A donor in a parabolic well and a perpendicular magnetic field

The confinement has ω_z = 1, and B = 3 lies along z. In effective atomic units and without spin, H = ½(p + A)² + ½z² − 1/r, with A = (−1.5y, 1.5x, 0). Enclose E, the lowest level with L_z = m = 0 and even parity under z → −z, in the 3D continuum.

Bounds, including intermediate ones, are rounded outwards (lower ones down, upper ones up), and each ε up to which W ≥ 0 is proved is rounded down. Gaps and percentages come from the printed numbers.

In this sector H = H₀ − 1/r with H₀ = ½p² + 1.125ρ² + ½z², where ρ² = x² + y². Its transverse frequency is 1.5. Its spectrum in the sector starts at E₀ = 1.5 + 0.5·1 = 2.

Dropping the harmonic terms leaves the Coulomb level n = 1, so E ≥ −1/2. By the diamagnetic inequality, 0.255(p + A)² − 1/r ≥ −0.5/0.51. The rest of H is at least 1.084, so E ≥ 0.103. Giving 0.285p² to the attraction puts its level n = 1 at −0.5/0.57. Then H₀ − 0.285p² starts at 2·√0.43 ≥ 1.311. Together, E ≥ 0.433. From above, the trial function e^(−λr) with nℓ = 1s has ⟨H⟩ = 0.5λ² − λ + 2.75/λ², and λ = 1.9 gives E ≤ 0.667.

To prove E ≥ ε, show that H − ε has no negative eigenvalue. For a share t of the kinetic energy, write H − ε = [t(p² + λ²)/2 − 1/r] + W. The bracket is diagonal in the Sturmians, which are Coulomb functions with the common exponent λ and ⟨1/r⟩ = 1. Its entries are tλn − 1, with n = radial nodes + ℓ + 1, so only the first few are negative. If W ≥ 0, then W ≥ WP(PWP)⁻¹PW for any projector P (Aronszajn), and with P on a few Sturmians that leaves a finite matrix. For one function φ, with w = ⟨s, Wφ⟩ on each Sturmian s, the determinant changes sign, so that one negative eigenvalue is lifted, if ⟨φ, Wφ⟩ + Σw²/(tλn − 1) < 0. Sturmians left out of a table have w = 0.

Take t = 0.418, λ = 2.2 and ε = 0.513. Then H₀ − 0.209p² starts at 2·√0.582 ≥ 1.5257. That is at least ε + tλ²/2 = 1.52456, so W ≥ 0. For the single Sturmian φ with nℓ = 1s,
  Wφ = [1.2804/r − 2.933 + 1.125ρ² + ½z²]φ.
The table has each operator's element between s and φ at λ = 1. By scaling, w is their sum with the weights −2.933/2.2 ≈ −1.33318, 1.125/2.2³ ≈ 0.105654 and 0.5/2.2³ ≈ 0.0469572, plus 1.2804 for s = φ.
s (nℓ) | overlap | ρ² | z² | w | tλn − 1 | w²/(tλn − 1)
1s | 1 | 2 | 1 | 0.20549 | −0.0804 | −0.52520
2s | −√2/2 | −3√2 | −3√2/2 | 0.39484 | 0.8392 | 0.18577
3s | 0 | 2√3 | √3 | 0.44733 | 1.7588 | 0.11377
3d | 0 | −√6 | √6 | −0.14378 | 1.7588 | 0.011754
4s | 0 | −1 | −1/2 | −0.12913 | 2.6784 | 0.0062256
4d | 0 | 1 | −1 | 0.058697 | 2.6784 | 0.00129
The last column and ⟨φ, Wφ⟩ = 0.20549 add up to −9.0e-4 < 0. That lifts the bracket's only negative entry, so E ≥ 0.513.

Now P takes all Sturmians with n ≤ N. The upper bound is Rayleigh–Ritz's in the same shells, with its own λ, and both are checked in interval arithmetic.
N | functions | λ | t | lower | upper | gap/binding | seconds, given λ
1 | 1 | 2.3 | 0.394 | 0.513 | 0.67 | 0.11 | 0.01
2 | 2 | 3 | 0.266 | 0.5156 | 0.554 | 0.026 | 0.01
3 | 4 | 2.5 | 0.3498 | 0.51940 | 0.5292 | 0.0066 | 0.01
5 | 9 | 3 | 0.2654 | 0.519776 | 0.52045 | 4.6e-4 | 0.01
7 | 16 | 4 | 0.1636 | 0.519793 | 0.519884 | 6.1e-5 | 0.02
10 | 30 | 5 | 0.1094 | 0.5198534 | 0.5198549 | 1.0e-6 | 0.02
The binding energy obeys 1.4801451 ≤ E₀ − E ≤ 1.4801466, and relative gaps use its lower end. The earlier lower bounds fall short of the best upper one by 69% (free atom), 28% (diamagnetic inequality), 5.9% (shared kinetic energy) and 0.46% (one-function projection). For a host like GaAs (mass 0.067, permittivity 12.5) the energy unit is 11.7 meV, so this level lies about 17.3 meV below E₀ at 20.3 T.

Perturbation theory from −1/2 adds 2.75 at first order, and −5203/192 (ℓ = 0) and −125/96 (ℓ = 2) at second order. Its total, −26.2, is below the best lower bound by 1810% of the binding energy.

Keeping only the lowest angular momenta, at N = 7 and the same λ, with t searched afresh:
max ℓ | its weight in ψ at N = 10 (uncertified) | lower | upper
0 | 0.9962 | 0.5192 | 0.532
2 | 0.0037 | 0.519780 | 0.52000
4 | 2.0e-5 | 0.519793 | 0.519884

At N = 7 and λ = 4, a small t leaves more Sturmians with tλn < 1, and a large t makes W ≥ 0 fail sooner:
t | 1/(tλ) | W ≥ 0 is proved up to ε = | lower
0.02 | 12.5 | 1.819 | none found
0.04 | 6.25 | 1.639 | 0.5169
0.09 | 2.78 | 1.187 | 0.51945
0.1636 | 1.53 | 0.520 | 0.519793
0.32 | 0.781 | −0.911 | −0.92

The best Ritz function's moments (uncertified), with the first trial's in brackets, are ⟨1/r⟩ ≈ 1.71 (1.90), ⟨ρ²⟩ ≈ 0.477 (0.554) and ⟨z²⟩ ≈ 0.299 (0.277).

Other levels, bounded the same way:
sector | level | lower | upper | level − E ≥ | ≤
m = 0, odd in z | 1 | 2.1481 | 2.1482 | 1.6282 | 1.6284
m = −1, even in z | 1 | 1.0787 | 1.0788 | 0.5588 | 0.5590
m = −1, odd in z | 1 | 2.3117 | 2.3118 | 1.7918 | 1.7920

Varying a factor on the confining frequencies:
factor | E₀ | binding at least | at most
0.3 | 1.65 | 1.2928 | 1.2929
0.7 | 1.85 | 1.4129 | 1.4130
1 | 2 | 1.4801 | 1.4802
1.4 | 2.2 | 1.5512 | 1.5514